Counting the bound states of the well r e^(−r) + e^(−4r)

In the continuum in three dimensions, H = −∇² + V(r) (ħ = 1, mass ½), with V(r) = −40(r e^(−r) + e^(−4r)). For E = 0, −4 and −8, limit the number N(ℓ) of levels below E with angular momentum ℓ, and the total Σ(2ℓ + 1)N(ℓ).

Limits and their constants are rounded outwards to the digits shown (lower ones down, upper ones up), before being turned into whole counts. The tables' limits and the percentages come from the printed numbers.

In t = ln r, N(ℓ) counts the levels of −d²/dt² − q below −λ², where λ = ℓ + ½ and q = r²(E − V). At E = 0, q = 40r²(r + e^(−3r))e^(−r), which peaks at r ≈ 3.0. As q ≤ 53.78 ≤ 7.5², only ℓ ≤ 6 can count (Hardy). Each nodal interval needs its own share of ∫q₊^p dt, where q₊ = max(q, 0) (Bargmann for p = 1, otherwise Glaser–Martin–Grosse–Thirring):
∫q₊ dt = 82.5, times 1/2, gives N ≤ 41.25/λ
∫q₊² dt = 3026.91975, times 3/16, gives N ≤ 567.6/λ³
∫q₊⁴ dt ≈ 6110200, times 945/8192, gives N ≤ 704900/λ⁷
∫√q₊ dt ≈ 17.200, times 2/π, gives N ≤ 10.95, as V is monotonic (Calogero–Cohn)
Solvable wells in t, with y ∝ r^b, give both limits. Morse's c + A(2y − y²) has ⌈(√A − √(λ² − c))/|b| − ½⌉ levels. Pöschl and Teller's c + Ay/(1 + y)² has ⌈(√(A + b²/4) − 2√(λ² − c))/b − ½⌉ levels. A negative count means none. Interval arithmetic proves:
(a) Aimed at ℓ = 4, y = (r/2.8)² allows q ≥ −22.86 + 296y/(1 + y)², so N ≥ ⌈8.116 − √(λ² + 22.86)⌉.
(b) Aimed at ℓ = 0, y = (r/3.7)^(3/2) allows q ≥ −0.23 + 46(2y − y²), so N ≥ ⌈4.021 − 2√(λ² + 0.23)/3⌉.
(c) Aimed at ℓ = 4, y = (r/2.9)^(5/2) allows q ≤ 2.77 + 208y/(1 + y)², so N ≤ ⌈5.291 − 4√(λ² − 2.77)/5⌉ for λ² > 2.77.
(d) Aimed at ℓ = 0, y = (r/2.8)² allows q ≤ 0.03 + 220y/(1 + y)², so N ≤ ⌈6.934 − √(λ² − 0.03)⌉.
The table has the three integral limits that depend on λ, which are to be rounded down, and the lettered ones, which are to be rounded up. Then come the range that all the limits prove, Calogero and Cohn's included, and the true N from a validated node count.
ℓ | p=1 | p=2 | p=4 | (a) | (b) | (c) | (d) | proved | N
0 | 82.5 | 4550 | 90300000 | 3.30 | 3.55 | none | 6.47 | 4–7 | 5
1 | 27.5 | 169 | 41300 | 3.10 | 2.97 | none | 5.45 | 4–6 | 4
2 | 16.5 | 36.4 | 1160 | 2.72 | 2.32 | 3.80 | 4.45 | 3–4 | 4
3 | 11.8 | 13.3 | 110 | 2.19 | 1.66 | 2.83 | 3.44 | 3 | 3
4 | 9.17 | 6.23 | 18.9 | 1.55 | 1.004 | 1.95 | 2.44 | 2 | 2
5 | 7.50 | 3.42 | 4.64 | 0.82 | 0.34 | 1.10 | 1.44 | 1–2 | 1
6 | 6.35 | 2.07 | 1.44 | 0.04 | −0.33 | 0.27 | 0.44 | 1 | 1
The total, 100, is bracketed by 4 + 12 + 15 + 21 + 18 + 11 + 13 = 94 and 7 + 18 + 20 + 21 + 18 + 22 + 13 = 119. For ℓ ≤ 6, Bargmann alone allows 556, and all the integrals 260. Numerically, as λ rises from ½, N drops at λ ≈ 1.439, 2.810, 4.167, 5.475 and 6.737. These have Σλ ≈ 20.628 and Σλ³ ≈ 567.41, which are 50% and 99.97% of their Lieb–Thirring limits, 41.25 and 567.6.

At E = −4, q = −4r² + 40r³e^(−r) + 40r²e^(−4r), which peaks at r ≈ 2.2 and vanishes at 3.58. As q ≤ 27.87 ≤ 5.5², only ℓ ≤ 4 can count. The integrals are about 32.363, 609.02, 330480 and 9.6050, so N ≤ 16.19/λ, 114.2/λ³, 38130/λ⁷ and 6.12.
(a) Aimed at ℓ = 3, y = (r/2.2)^(5/4) allows q ≥ −14.82 + 42(2y − y²), so N ≥ ⌈4.684 − 4√(λ² + 14.82)/5⌉.
(b) Aimed at ℓ = 0, y = (r/2.3)² allows q ≥ 27(2y − y²), so N ≥ ⌈2.098 − λ/2⌉.
(c) Aimed at ℓ = 3, y = (r/2)⁴ allows q ≤ 6.02 + 100y/(1 + y)², so N ≤ ⌈2.050 − √(λ² − 6.02)/2⌉ for λ² > 6.02.
(d) Aimed at ℓ = 0, y = (r/1.7)^(5/2) allows q ≤ 0.23 + 132y/(1 + y)², so N ≤ ⌈4.123 − 4√(λ² − 0.23)/5⌉.
ℓ | p=1 | p=2 | p=4 | (a) | (b) | (c) | (d) | proved | N
0 | 32.4 | 914 | 4890000 | 1.57 | 1.84 | none | 4.01 | 2–5 | 3
1 | 10.8 | 33.9 | 2240 | 1.37 | 1.34 | none | 2.99 | 2–3 | 2
2 | 6.48 | 7.31 | 62.5 | 1.01 | 0.84 | 1.82 | 2.17 | 2 | 2
3 | 4.63 | 2.67 | 5.93 | 0.52 | 0.34 | 0.81 | 1.35 | 1 | 1
4 | 3.60 | 1.26 | 1.03 | −0.06 | −0.16 | 0.17 | 0.55 | 0–1 | 0
The total, 26, is bracketed by 2 + 6 + 10 + 7 = 25 and 5 + 9 + 10 + 7 + 9 = 40.

At E = −8, q = 8r²(−1 + 5r e^(−r) + 5e^(−4r)), which peaks at r ≈ 1.7 and vanishes at 2.54. As q ≤ 12.91 ≤ 4.5², only ℓ ≤ 3 can count. The integrals are about 14.005, 117.57, 13415 and 6.3346, so N ≤ 7.003/λ, 22.05/λ³, 1548/λ⁷ and 4.04.
(a) Aimed at ℓ = 2, y = (r/1.7)^(3/2) allows q ≥ −6.27 + 19(2y − y²), so N ≥ ⌈2.405 − 2√(λ² + 6.27)/3⌉.
(b) Aimed at ℓ = 0, y = (r/1.7)² allows q ≥ −0.1 + 13(2y − y²), so N ≥ ⌈1.302 − √(λ² + 0.1)/2⌉.
(c) Aimed at ℓ = 2, y = (r/1.6)⁴ allows q ≤ 2.7 + 44y/(1 + y)², so N ≤ ⌈1.233 − √(λ² − 2.7)/2⌉ for λ² > 2.7.
(d) Aimed at ℓ = 0, y = (r/1.3)^(5/2) allows q ≤ 0.17 + 60y/(1 + y)², so N ≤ ⌈2.639 − 4√(λ² − 0.17)/5⌉.
ℓ | p=1 | p=2 | p=4 | (a) | (b) | (c) | (d) | proved | N
0 | 14.1 | 177 | 199000 | 0.70 | 1.006 | none | 2.42 | 2–3 | 2
1 | 4.67 | 6.54 | 90.7 | 0.45 | 0.53 | none | 1.49 | 1–2 | 1
2 | 2.81 | 1.42 | 2.54 | 0.04 | 0.04 | 0.30 | 0.67 | 1 | 1
3 | 2.01 | 0.52 | 0.25 | −0.47 | −0.46 | −0.31 | −0.14 | 0 | 0
The total, 10, is bracketed by 2 + 3 + 5 = 10 and 3 + 6 + 5 = 14.